Exact dimer ground states of a spin-(3/2, 3/2, ½, ½) chain with two dimers per cell

Each cell n ∈ ℤ has spins aₙ, bₙ, cₙ and dₙ of lengths 3/2, 3/2, ½ and ½ (ħ = 1), in that order. With Tₙ = aₙ + bₙ and Uₙ = cₙ + dₙ,

H = D + λV, D = Σₙ [0.5 Tₙ² + Uₙ²], V = Σₙ [cₙ·Tₙ₊₁ − bₙ·Uₙ + 2 bₙ₊₁·Uₙ].

Singlets on these dimers have energy 0. Bracket the range −λ₋ ≤ λ ≤ λ₊ in which no state is lower.

Bounds are rounded outwards (lower ones down, upper ones up), but values after ≈ are rounded to the nearest. Percentages come from the printed bounds.

If C is a spin, or a sum of spins, outside a dimer of total spin T, and has length at most ℓ, then −r T²/2 ≤ C·T ≤ ℓ T²/2, with r = 1 for ℓ = ½ and ℓ + 1 otherwise, the triplet being the worst case. H ≥ 0 as long as each dimer's term in D pays for its terms in λV.

For λ > 0, the terms of V, grouped by dimer, obey cₙ₋₁·Tₙ ≥ −Tₙ²/2 and 2 bₙ₊₁·Uₙ − bₙ·Uₙ ≥ −(5 + 3/2) Uₙ²/2, so λ₊ ≥ 4/13. H is also the sum of the translates of

0.5 T₂² + U₁² + λ[c₁·T₂ − b₁·U₁ + 2 b₂·U₁],

which on b₁…b₂ first turns negative at |λ| = 0.6486 for total spin ½, 0.5393 for 3/2, 0.4506 for 5/2 and 0.8921 for 7/2 (and no sooner for any other), so λ₊ ≥ 0.45.

Any state with ⟨λV⟩ < 0 wins once |λ| > ⟨D⟩/|⟨V⟩|. Trial states that gained little or nothing are left out. As a product state that repeats every two cells, couple c₁ + a₂ (spin 2) with b₂ to total spin ½, pointing down, so that ⟨c₁·b₂⟩ = −9/8, ⟨a₂·b₂⟩ = −27/8, ⟨cᶻ₁⟩ = −1/4, ⟨aᶻ₂⟩ = −3/4 and ⟨bᶻ₂⟩ = 1/2; likewise c₂ + a₃ with b₃, pointing up; point d₂ up and d₁ down. Per cell this has ⟨D⟩ = 17/8 and ⟨V⟩ = −7/2, so λ₊ ≤ 17/28 ≈ 0.6071. The best state of a finite run, with singlets elsewhere, gives λ₊ ≤ 0.5532 on c₁…b₂ (total spin 1), 0.4994 on a₁…b₂ (1) and 0.4944 on c₁…b₃ (1). Matrix-product states of bond dimension χ give λ₊ ≤ 2.7037/5.6246 ≤ 0.4807 (χ = 4), 2.5341/5.3639 ≤ 0.4725 (χ = 8) and 2.4087/5.1211 ≤ 0.4704 (χ = 16). Sharing each term among its copies in a cluster, equally or optimally, gives these lower bounds on λ₊:

best cluster tried of each length | equal shares | optimized | short of 0.4704 by | time
b₁…b₂ | 0.450 | 0.450 | 4.3% | 0.02 s
a₁…b₂ | 0.413 | 0.450 | 4.3% | 0.05 s
b₁…d₂ | 0.306 | 0.451 | 4.1% | 0.06 s
c₁…b₃ | 0.417 | 0.453 | 3.7% | 0.8 s
c₁…c₃ | 0.417 | 0.453 | 3.7% | 5 s

So 0.453 ≤ λ₊ ≤ 0.4704. The lower bound comes from the row c₁…b₃, and the upper from the state with χ = 16, by separate certificates that are not printed.

For λ < 0, the terms of −V, grouped by dimer, obey −cₙ₋₁·Tₙ ≥ −(1/2) Tₙ²/2 and bₙ·Uₙ − 2 bₙ₊₁·Uₙ ≥ −(5/2 + 3) Uₙ²/2, so λ₋ ≥ 4/11. H is also the sum of the translates of

0.5 T₂² + U₁² + λ[c₁·T₂ − b₁·U₁ + 2 b₂·U₁],

which on b₁…b₂ first turns negative at |λ| = 0.4763 for total spin ½, 0.5935 for 3/2, 0.8190 for 5/2 and 1.1723 for 7/2 (and no sooner for any other), so λ₋ ≥ 0.476.

As a product state that repeats every two cells, couple d₁ + b₂ (spin 2) with a₂ to total spin ½, pointing down, so that ⟨d₁·a₂⟩ = −9/8, ⟨a₂·b₂⟩ = −27/8, ⟨dᶻ₁⟩ = −1/4, ⟨bᶻ₂⟩ = −3/4 and ⟨aᶻ₂⟩ = 1/2; likewise d₂ + b₃ with a₃, pointing up; point c₂ up and c₁ down. Per cell this has ⟨D⟩ = 17/8 and ⟨V⟩ = 47/16, so λ₋ ≤ 34/47 ≈ 0.7234. Finite runs give λ₋ ≤ 0.6291 on a₁…b₂ (total spin 1) and 0.6199 on c₁…b₃ (1). Matrix-product states give λ₋ ≤ 2.6023/4.4005 ≤ 0.5914 (χ = 4), 2.3979/4.1736 ≤ 0.5746 (χ = 8), 2.2913/4.0090 ≤ 0.5716 (χ = 16) and 2.2807/3.9984 ≤ 0.5705 (χ = 32). Clusters give these lower bounds on λ₋:

best cluster tried of each length | equal shares | optimized | short of 0.5705 by | time
b₁…b₂ | 0.476 | 0.476 | 17% | 0.02 s
a₁…b₂ | 0.534 | 0.534 | 6.4% | 0.06 s
b₁…d₂ | 0.348 | 0.540 | 5.3% | 0.09 s
c₁…b₃ | 0.4429 | 0.543 | 4.8% | 0.8 s
c₁…c₃ | 0.4429 | 0.543 | 4.8% | 4 s

So 0.543 ≤ λ₋ ≤ 0.5705. The lower bound comes from the row c₁…b₃, and the upper from the state with χ = 32, by separate certificates that are not printed.